A sum of squares for seven Pauli strings on five qubits

Each site has a spin ½ with Pauli matrices X, Y, Z, and a string is a product of these. Enclose the lowest eigenvalue E₀ of
  (a) H = Z₃ − Z₁X₂ + 2Y₁X₃ + X₂X₅ − 2X₂Z₅ − X₁Y₄X₅ − 2X₂Y₃Y₄
  (b) H = −Z₃ + Z₁X₂ + Y₁X₃ + X₂X₅ + X₂Z₅ + X₁Y₄X₅ + X₂Y₃Y₄
  (c) H = −3Z₃ − Z₁X₂ + Y₁X₃ + 2X₂X₅ − 2X₂Z₅ + X₁Y₄X₅ + 2X₂Y₃Y₄

Bounds are rounded outwards (lower ones down, upper ones up). Unless stated otherwise, percentages come from the rounded numbers as printed.

(a) Giving each term its own lowest eigenvalue, E₀ ≥ −10. The aim is to write the energy as a constant plus squares A†A, whose means cannot be negative. In A†A, two strings with real coefficients leave a cross term only if they commute, and a relative factor i reverses that. Take
  A₁ = 2 − 5X₁Y₄X₅ + iY₅ − 4iY₁X₂Y₄X₅ − 3iZ₁X₃Y₄X₅
    A₁†A₁ = 55 − 20X₁Y₄X₅ + 10X₁Y₄Z₅ − 40Z₁X₂ + 30Y₁X₃
  A₂ = X₂Z₅ − 4X₁Y₄X₅ − 4iX₁X₂Y₄Y₅ − 2X₁X₂Y₄
    A₂†A₂ = 37 − 8X₁Y₄X₅ − 4X₁Y₄Z₅ − 32X₂Z₅ + 16X₂X₅
  A₃ = 8 − 10X₂Y₃Y₄ − 4iX₂X₃Y₄ + 5iY₁X₂Z₃Y₄
    A₃†A₃ = 205 − 160X₂Y₃Y₄ + 80Z₃ + 100Y₁X₃
Let W = 2A₁†A₁ + 5A₂†A₂ + A₃†A₃, and compare it with the energy term by term:
operator | coefficient in W | in 80H
Z₃ | 80 | 80
Z₁X₂ | 2·(−40) = −80 | −80
Y₁X₃ | 2·30 + 100 = 160 | 160
X₂X₅ | 5·16 = 80 | 80
X₂Z₅ | 5·(−32) = −160 | −160
X₁Y₄X₅ | 2·(−20) + 5·(−8) = −80 | −80
X₂Y₃Y₄ | −160 | −160
X₁Y₄Z₅ | 2·10 + 5·(−4) = 0 | 0
1 | 2·55 + 5·37 + 205 = 500 | 0
So 80H = W − 500. As ⟨W⟩ ≥ 0, E₀ ≥ −25/4 = −6.25.

For an upper bound, take these blocks side by side (unnormalized, with Z = 1 on ↑):
  −5i|↑↑⟩ + 7|↑↓⟩ − i|↓↑⟩ − 3|↓↓⟩ on sites 1 and 3, with ⟨X₁⟩ = ⟨Z₃⟩ = −8/21, ⟨Z₁⟩ = ⟨Y₃⟩ = 16/21, ⟨Y₁X₃⟩ = −11/21
  |↑↑⟩ + i|↑↓⟩ + |↓↑⟩ + i|↓↓⟩ on sites 2 and 4, with ⟨X₂⟩ = ⟨Y₄⟩ = ⟨X₂Y₄⟩ = 1
  3|↑⟩ − |↓⟩ on site 5, with ⟨X₅⟩ = −3/5, ⟨Z₅⟩ = 4/5
A term's mean is the product of its parts' means in the blocks. This gives ⟨H⟩ = −8/21 − 16/21 + 2·(−11/21) − 3/5 − 2·(4/5) − (−8/21)·(−3/5) − 2·(16/21) = −43/7 ≤ −6.1428.

Hence −6.25 ≤ E₀ ≤ −6.1428, a gap of 1.7% of the trial energy's depth below the spectrum's mean (at 0). Numerically (uncertified) E₀ ≈ −6.2234, so the upper bound has 75% of the slack. Of the unrounded lower bound's slack in the ground state, in shares rounded to add up, the squares in turn hold 31%, 47%, 22%.

(b) Term by term, E₀ ≥ −7. Take
  A₁ = 3 + 2X₂X₅ + 2X₂Z₅
    A₁² = 17 + 12X₂X₅ + 12X₂Z₅
  A₂ = 3 + 2Z₁X₂ + Y₁X₃ + 2X₁Y₄X₅
    A₂² = 18 + 12Z₁X₂ + 6Y₁X₃ + 12X₁Y₄X₅
  A₃ = 3Y₃ − 2iX₃ − iY₁Z₃ + 2X₂Y₄
    A₃†A₃ = 18 − 12Z₃ + 6Y₁X₃ + 12X₂Y₃Y₄
Let W = A₁² + A₂² + A₃†A₃:
operator | in W | in 12H
Z₃ | −12 | −12
Z₁X₂ | 12 | 12
Y₁X₃ | 6 + 6 = 12 | 12
X₂X₅ | 12 | 12
X₂Z₅ | 12 | 12
X₁Y₄X₅ | 12 | 12
X₂Y₃Y₄ | 12 | 12
1 | 17 + 18 + 18 = 53 | 0
So 12H = W − 53. Thus E₀ ≥ −53/12 ≥ −4.4167.

For an upper bound, take these blocks side by side:
  3|↑↑⟩ + i|↑↓⟩ − |↓↑⟩ − i|↓↓⟩ on sites 1 and 3, with ⟨X₁⟩ = −2/3, ⟨Z₁⟩ = ⟨Y₃⟩ = ⟨Z₃⟩ = 2/3, ⟨Y₁X₃⟩ = −1/3
  2|↑↑⟩ + |↑↓⟩ − 2|↓↑⟩ − |↓↓⟩ on sites 2 and 5, with ⟨X₂⟩ = −1, ⟨X₅⟩ = 4/5, ⟨X₂X₅⟩ = −4/5, ⟨X₂Z₅⟩ = −3/5
  |↑⟩ + i|↓⟩ on site 4, with ⟨Y₄⟩ = 1
This gives ⟨H⟩ = −2/3 + (2/3)·(−1) − 1/3 − 4/5 − 3/5 + (−2/3)·(4/5) + (−1)·(2/3) = −64/15 ≤ −4.2666.

Hence −4.4167 ≤ E₀ ≤ −4.2666, a gap of 3.5% of the trial energy's depth below the spectrum's mean (at 0). Numerically E₀ ≈ −4.3235, so the lower bound has 62% of the slack. The squares hold 50%, 49%, 1%.

(c) Term by term, E₀ ≥ −12. Take
  A₁ = 4 − 3Z₁X₂ + Y₁X₃ − 2X₁X₂Y₄
    A₁² = 30 − 24Z₁X₂ + 8Y₁X₃ − 16X₁X₂Y₄
  A₂ = 3 + 2X₂X₅ − 2X₂Z₅ + X₁Y₄X₅
    A₂² = 18 + 12X₂X₅ − 12X₂Z₅ + 6X₁Y₄X₅ + 4X₁X₂Y₄
  A₃ = 12Y₃ − 9iX₃ − 2iY₁Z₃ + 6X₂Y₄
    A₃†A₃ = 265 − 216Z₃ + 48Y₁X₃ + 144X₂Y₃Y₄
Let W = 3A₁² + 12A₂² + A₃†A₃:
operator | in W | in 72H
Z₃ | −216 | −216
Z₁X₂ | 3·(−24) = −72 | −72
Y₁X₃ | 3·8 + 48 = 72 | 72
X₂X₅ | 12·12 = 144 | 144
X₂Z₅ | 12·(−12) = −144 | −144
X₁Y₄X₅ | 12·6 = 72 | 72
X₂Y₃Y₄ | 144 | 144
X₁X₂Y₄ | 3·(−16) + 12·4 = 0 | 0
1 | 3·30 + 12·18 + 265 = 571 | 0
So 72H = W − 571. Thus E₀ ≥ −571/72 ≥ −7.9306.

For an upper bound, take these blocks side by side:
  |↑↑⟩ − 3|↓↑⟩ − i|↓↓⟩ on sites 1 and 3, with ⟨X₁⟩ = −6/11, ⟨Z₁⟩ = −9/11, ⟨Y₃⟩ = 6/11, ⟨Z₃⟩ = 9/11, ⟨Y₁X₃⟩ = −2/11
  |↑↑↑⟩ + 2|↑↑↓⟩ + i|↑↓↑⟩ + 2i|↑↓↓⟩ − |↓↑↑⟩ − 2|↓↑↓⟩ − i|↓↓↑⟩ − 2i|↓↓↓⟩ on sites 2, 4 and 5, with ⟨X₂⟩ = ⟨X₂Y₄⟩ = −1, ⟨X₂X₅⟩ = −4/5, ⟨X₂Z₅⟩ = 3/5, ⟨Y₄X₅⟩ = 4/5
This gives ⟨H⟩ = −3·(9/11) − (−9/11)·(−1) − 2/11 + 2·(−4/5) − 2·(3/5) + (−6/11)·(4/5) + 2·(−1)·(6/11) = −428/55 ≤ −7.7818.

Hence −7.9306 ≤ E₀ ≤ −7.7818, a gap of 1.9% of the trial energy's depth below the spectrum's mean (at 0). Numerically E₀ ≈ −7.8210, so the lower bound has 74% of the slack. The squares hold 16%, 70%, 14%.